Hydrogen in a lens-shaped cavity and an electric field

Hard paraboloids keep an electron to r + z < 2 and r − z < 8, with H = −½∇² − 1/r − 0.05z, in atomic units. Enclose E, the lowest level with L_z = 2, in the 3D continuum.

Bounds are rounded outwards (lower ones down, upper ones up), as are the least and greatest ratios before they are added. Gaps come from the printed numbers.

The cavity runs from z = −4 to 1, so the free atom gives E ≥ −1/18 − 0.05.

With ξ = r + z, η = r − z and ψ = (x + iy)² f(ξ)g(η), r(H − ε)ψ/ψ = α(ξ) + β(η) − 1, where
  αf = −ξf″ − 3f′ + (−0.0125ξ² − ½εξ)f,
  βg = −ηg″ − 3g′ + (0.0125η² − ½εη)g.
For positive f and g that vanish at the wall, min α + min β ≥ 1 proves E ≥ ε, and max α + max β ≤ 1 proves E ≤ ε, since (H − ε)ψ/ψ then has one sign (Barta). Put ξ = 2t in f and η = 8t in g, with derivatives in t from now on. When a quotient's numerator and denominator are expanded in t^j(1 − t)^(n − j), it is a weighted mean of the ratios of their coefficients.

At ε = 1.2:
  αf = −½t f″ − 1.5f′ − (1.2t + 0.05t²)f, and a finite α needs f″(1) = −3f′(1),
  f = (1 − t)(6 − 5t + t²) = 6 − 11t + 6t² − t³,
  α = (16.5 − 14.7t + 5.7t² − 0.95t³ − 0.05t⁴)/(6 − 5t + t²),
  with ratios 16.5/6 ≈ 2.7500, 51.3/19 ≈ 2.7000, 60.6/22 ≈ 2.7545, 32.35/11 ≈ 2.9409, 6.5/2 ≈ 3.2500.
  βg = −0.125t g″ − 0.375g′ − (4.8t − 0.8t²)g, and a finite β needs g″(1) = −3g′(1),
  g = (1 − t)(1 + 2t + 2t² − 3t³) = 1 + t − 5t³ + 3t⁴,
  β = (−0.375 − 5.175t + 0.2t² − 8t³ + 16t⁴ − 2.4t⁵)/(1 + 2t + 2t² − 3t³),
  with ratios −0.375/1 ≈ −0.3750, −7.05/7 ≈ −1.0071, −24.25/20 ≈ −1.2125, −42.2/25 ≈ −1.6880, −21.975/13 ≈ −1.6904, 0.25/2 ≈ 0.1250.
Since 2.700 − 1.691 > 1, E ≥ 1.2.

At ε = 1.5:
  αf = −½t f″ − 1.5f′ − (1.5t + 0.05t²)f,
  f = (1 − t)(25 − 22t + 5t²) = 25 − 47t + 27t² − 5t³,
  α = (70.5 − 75t + 31.75t² − 6.4t³ − 0.25t⁴)/(25 − 22t + 5t²),
  with ratios 70.5/25 ≈ 2.820, 207/78 ≈ 2.654, 229.75/89 ≈ 2.581, 114.1/44 ≈ 2.593, 20.6/8 ≈ 2.575.
  βg = −0.125t g″ − 0.375g′ − (6t − 0.8t²)g,
  g = (1 − t)(1 + 7t + 11t² − 3t³ − 21t⁴ + 11t⁵) = 1 + 6t + 4t² − 14t³ − 18t⁴ + 32t⁵ − 11t⁶,
  β = (−2.25 − 12.25t − 21.2t² + 13.6t³ − 39.2t⁴ + 123.6t⁵ − 82.8t⁶ + 8.8t⁷)/(1 + 7t + 11t² − 3t³ − 21t⁴ + 11t⁵),
  with ratios −2.25/1 ≈ −2.250, −28/14 ≈ −2.000, −141.95/74 ≈ −1.918, −354.9/192 ≈ −1.848, −520.55/252 ≈ −2.066, −355.4/166 ≈ −2.141, −94.05/51 ≈ −1.844, −11.7/6 ≈ −1.950.
Since 2.82 − 1.84 < 1, E ≤ 1.5.

Polynomials fitted to flatten α and β do better, and are checked exactly. Numerical solutions guide the fits and each ε. The ranges are taken at ε ≈ E, and gaps are relative to the rise 1.43 above the free level. Degree 2 gave no enclosure.
degree | range of α | range of β | lower | upper | relative gap | seconds
3 | 0.12 | 0.95 | 1.22 | 2.00 | 0.55 | 0.2
4 | 0.041 | 0.84 | 1.25 | 1.90 | 0.45 | 0.2
6 | 1.8e-4 | 0.059 | 1.367 | 1.391 | 0.017 | 0.1
8 | 4.8e-7 | 0.0022 | 1.37806 | 1.37890 | 5.9e-4 | 0.2
11 | 1.1e-11 | 7.9e-6 | 1.3784696 | 1.3784727 | 2.2e-6 | 0.2
15 | 3.9e-15 | 8.7e-10 | 1.37847115023 | 1.37847115057 | 2.4e-10 | 0.2
α and β approach the separation constants 2.712 and −1.712 (uncertified).

Varying the coefficient of z:
coefficient of z | lower | upper
0.05 | 1.174145 | 1.174146
0 | 1.277200 | 1.277201
−0.05 | 1.378471 | 1.378472
−0.1 | 1.477878 | 1.477879
E is concave in that coefficient, so at −0.05 the chords give −2.026 ≤ ⟨z⟩ ≤ −1.988.